Classical Heisenberg spins on the simple cubic lattice, with J₁, J₂, J₃, J₄ and J₆

The infinite simple cubic lattice consists of the integer points (x, y, z), with metric R² = x² + y² + z². Each site has a classical unit vector S in three dimensions, and H = Σ J Sᵢ·Sⱼ, counting each pair once, with couplings labelled by symmetry class.

class | R² | example | pairs per site
1 | 1 | (0,0,0) to (1,0,0) | 3
2 | 2 | (0,0,0) to (1,1,0) | 6
3 | 3 | (0,0,0) to (1,1,1) | 4
4 | 4 | (0,0,0) to (2,0,0) | 3
6 | 6 | (0,0,0) to (2,1,1) | 12

Bound the ground-state energy per site, E₀, for (J₁, J₂, J₃, J₄, J₆) = (−3, 2, −1, 1, 1), (−4, 1, 1, −1, 1), (−5, −1, −2, 1, −1) and (10, 5, −1, 1, −1).

Decimal bounds are rounded outwards (lower ones down, upper ones up). The field that saturates the spins is rounded up, and gaps come from the printed bounds.

The Luttinger–Tisza method relaxes |S| = 1 on every site to ⟨|S|²⟩ = 1 on average. The energy is then a quadratic form in Fourier modes, so E₀ ≥ min λ(k), where λ is Λ = ½ Σ J e^(ik·r), summed over the separations r. Here k·r = ux + vy + wz.
Λ = J₁(cos u + cos v + cos w) + 2J₂(cos u cos v + cos u cos w + cos v cos w) + 4J₃ cos u cos v cos w + J₄(cos 2u + cos 2v + cos 2w) + 4J₆(cos 2u cos v cos w + cos u cos 2v cos w + cos u cos v cos 2w)

Symmetric points of the zone give:
k₁ = (0°, 0°, 0°): 3J₁ + 6J₂ + 4J₃ + 3J₄ + 12J₆
k₂ = (180°, 0°, 0°): J₁ − 2J₂ − 4J₃ + 3J₄ − 4J₆
k₃ = (180°, 180°, 0°): 4J₃ + 3J₄ − J₁ − 2J₂ − 4J₆
k₄ = (180°, 180°, 180°): 6J₂ + 3J₄ + 12J₆ − 3J₁ − 4J₃

For (−3, 2, −1, 1, 1), in terms of each class's mean C = ⟨Sᵢ·Sⱼ⟩, the energy per site is E = −9C₁ + 12C₂ − 4C₃ + 3C₄ + 12C₆ ≥ −40. A squared sum of the spins a, b, c, … of a cluster is never negative, and averaging it over the cluster's symmetry images constrains these means. Brackets give the classes of its pairs. Elaborate squares can do better than simple ones, but are listed only where they match the best bound from λ.
On the 5-site cluster a (−1,−1,−1), b (0,0,0), c (1,0,0), d (0,1,0), e (0,0,1) [bc, bd, be in class 1; cd, ce, de in 2; ab in 3; ac, ad, ae in 6], L₁ = ⟨|a − b + c + d + e|²⟩ = 5 − 6C₁ + 6C₂ − 2C₃ + 6C₆ ≥ 0.
On the sites of L₁, ⟨|2a − b + c + d + e|²⟩ = 8 − 6C₁ + 6C₂ − 4C₃ + 12C₆, so L₂ = 4 − 3C₁ + 3C₂ − 2C₃ + 6C₆ ≥ 0.
On the octahedron a (0,0,−1), b (0,0,0), c (1,0,0), d (0,1,0), e (1,1,0), f (1,1,1) [ab, bc, bd, ce, de, ef in 1; ac, ad, be, cd, cf, df in 2; ae, bf in 3; af in 6], ⟨|a − b + c + d − e + f|²⟩ = 6 − 12C₁ + 12C₂ − 4C₃ + 2C₆, so L₃ = 3 − 6C₁ + 6C₂ − 2C₃ + C₆ ≥ 0.
On a (0,1,0), b (2,1,0), c (1,2,0), d (0,0,1), e (2,0,1), f (1,2,2) [ac, ad, bc, be in 2; ab, cf, de in 4; ae, af, bd, bf, cd, ce, df, ef in 6], ⟨|a + b + c + d + e + f|²⟩ = 6 + 8C₂ + 6C₄ + 16C₆, so L₄ = 3 + 4C₂ + 3C₄ + 8C₆ ≥ 0.
On a (0,0,0), b (1,0,0), c (2,0,0), d (0,1,1), e (1,1,1), f (2,1,1) [ab, bc, de, ef in 1; ad, be, cf in 2; ae, bd, bf, ce in 3; ac, df in 4; af, cd in 6], ⟨|a − b + c + d − e + f|²⟩ = 6 − 8C₁ + 6C₂ − 8C₃ + 4C₄ + 4C₆, so L₅ = 3 − 4C₁ + 3C₂ − 4C₃ + 2C₄ + 2C₆ ≥ 0. So E + 481/55 = (23/55)L₁ + (3/11)L₂ + (42/55)L₃ + (9/11)L₄ + (3/11)L₅ ≥ 0.
In floating point, λ = 14, −4, −6, 40 at the symmetric points. A numerical search suggests the line k = (q, 0, 0). Along it, with t = cos q, λ = 10t² + 9t − 5, which is least at t = −9/20, where it is −281/40. The least found is −7.0250, at k = (116.7°, 0°, 0°). A grid of N steps along each reciprocal period misses at most B(2π/N)²/8, where B sums bounds on Λ's second derivatives in those phases. With B = 129, the grids N = 8, 64, 8192 (refined only where needed, in interval arithmetic) have the least λ = −6.3640, −7.0204, −7.0250, and so prove E₀ ≥ −16.4, −7.18, −7.0251, in 0.4 s.
Coplanar spins at azimuth k·r on the site at r, with k = (116.7°, 0°, 0°), all at polar angle 90° (as whenever none is given), have C = (0.51689, 0.03379, −0.44932, 0.46793, −0.49829) and E ≤ −7.0249. So −7.0251 ≤ E₀ ≤ −7.0249. Relative to the size of the upper bound, the gaps were 469% (bonds), 24% (squares) and 0.0028% (Luttinger–Tisza, all from the grid and rounding). The lower bound used only ⟨|S|²⟩ = 1, so it holds for every mode. The uniform mode has eigenvalue 14, so at magnetization M, E ≥ −7.0251 + 21.0251M², and a field h ≥ 42.06, which adds −hM, saturates the spins.

For (−4, 1, 1, −1, 1), E = −12C₁ + 6C₂ + 4C₃ − 3C₄ + 12C₆ ≥ −37.
On the rectangle a (0,0,0), b (2,0,0), c (0,1,1), d (2,1,1) [ac, bd in 2; ab, cd in 4; ad, bc in 6], ⟨|b + c − a − d|²⟩ = 4 − 4C₂ − 4C₄ + 4C₆, so L₆ = 1 − C₂ − C₄ + C₆ ≥ 0.
On the square a (0,0,0), b (1,0,0), c (0,1,0), d (1,1,0) [ab, ac, bd, cd in 1; ad, bc in 2], ⟨|a − b − c + d|²⟩ = 4 − 8C₁ + 4C₂, so L₇ = 1 − 2C₁ + C₂ ≥ 0.
On the rectangle a (0,0,0), b (1,1,0), c (0,0,1), d (1,1,1) [ac, bd in 1; ab, cd in 2; ad, bc in 3], ⟨|b + c − a − d|²⟩ = 4 − 4C₁ − 4C₂ + 4C₃, so L₈ = 1 − C₁ − C₂ + C₃ ≥ 0.
On the tetrahedron a (−1,−1,−1), b (1,0,0), c (0,1,0), d (0,0,1) [bc, bd, cd in 2; ab, ac, ad in 6], ⟨|a + b + c + d|²⟩ = 4 + 6C₂ + 6C₆, so L₉ = 2 + 3C₂ + 3C₆ ≥ 0. So E + 17 = 3L₆ + 4L₇ + 4L₈ + 3L₉ ≥ 0.
Here λ = 7, −17, −1, 23 at the symmetric points. The least found is −17, at k₂.
Collinear spins with k = (180°, 0°, 0°) have C = (1/3, −1/3, −1, 1, −1/3) and E = −17. So E₀ = −17. The gaps were 118% (bonds) and 0 (squares).

For (−5, −1, −2, 1, −1), E = −15C₁ − 6C₂ − 8C₃ + 3C₄ − 12C₆ ≥ −44.
On (0,0,0), (2,0,0), (1,1,0) [ac, bc in 2; ab in 4], ⟨|2c − a − b|²⟩ = 6 − 8C₂ + 2C₄, so L₁₀ = 3 − 4C₂ + C₄ ≥ 0. So E + 38 = 6L₇ + 3L₁₀ + 3(1 − C₁) + 8(1 − C₃) + 12(1 − C₆) ≥ 0.
Here λ = −38, 12, 6, 8 at the symmetric points. The least found is −38, at k₁.
Collinear spins with k = (0°, 0°, 0°) have C = (1, 1, 1, 1, 1) and E = −38. So E₀ = −38. The gaps were 16% (bonds) and 0 (squares).

For (10, 5, −1, 1, −1), E = 30C₁ + 30C₂ − 4C₃ + 3C₄ − 12C₆ ≥ −79.
On the sites of L₇, ⟨|a + b + c + d|²⟩ = 4 + 8C₁ + 4C₂, so L₁₁ = 1 + 2C₁ + C₂ ≥ 0.
On a (−1,0,0), b (0,0,0), c (1,0,0), d (0,1,0), e (0,0,1) [ab, bc, bd, be in 1; ad, ae, cd, ce, de in 2; ac in 4], L₁₂ = ⟨|a + b + c + d + e|²⟩ = 5 + 8C₁ + 10C₂ + 2C₄ ≥ 0.
On the sites of L₁, L₁₃ = ⟨|b + c + d + e − a|²⟩ = 5 + 6C₁ + 6C₂ − 2C₃ − 6C₆ ≥ 0. So E + 41/2 = 3L₁₁ + (3/2)L₁₂ + 2L₁₃ ≥ 0.
Here λ = 47, 11, −17, −5 at the symmetric points. A numerical search suggests the line k = (180°, q, 0). Along it, with t = cos q, λ = 10t² + 14t − 13, which is least at t = −7/10, where it is −179/10. The least found is −179/10, at k = (180°, 134.4°, 0°). With B = 186, the grids N = 8, 64, 8192 have the least λ = −17.8995, −17.8995, −179/10, and so prove E₀ ≥ −32.3, −18.13, −17.9001, in 0.8 s.
Coplanar spins with k = (180°, 134.4°, 0°) have C = (−0.23322, −1/3, 0.69966, 0.65969, 0.00698) and E ≤ −17.8999. So −17.9001 ≤ E₀ ≤ −17.8999. The gaps were 341% (bonds), 15% (squares) and 0.0011% (Luttinger–Tisza, all from the grid and rounding).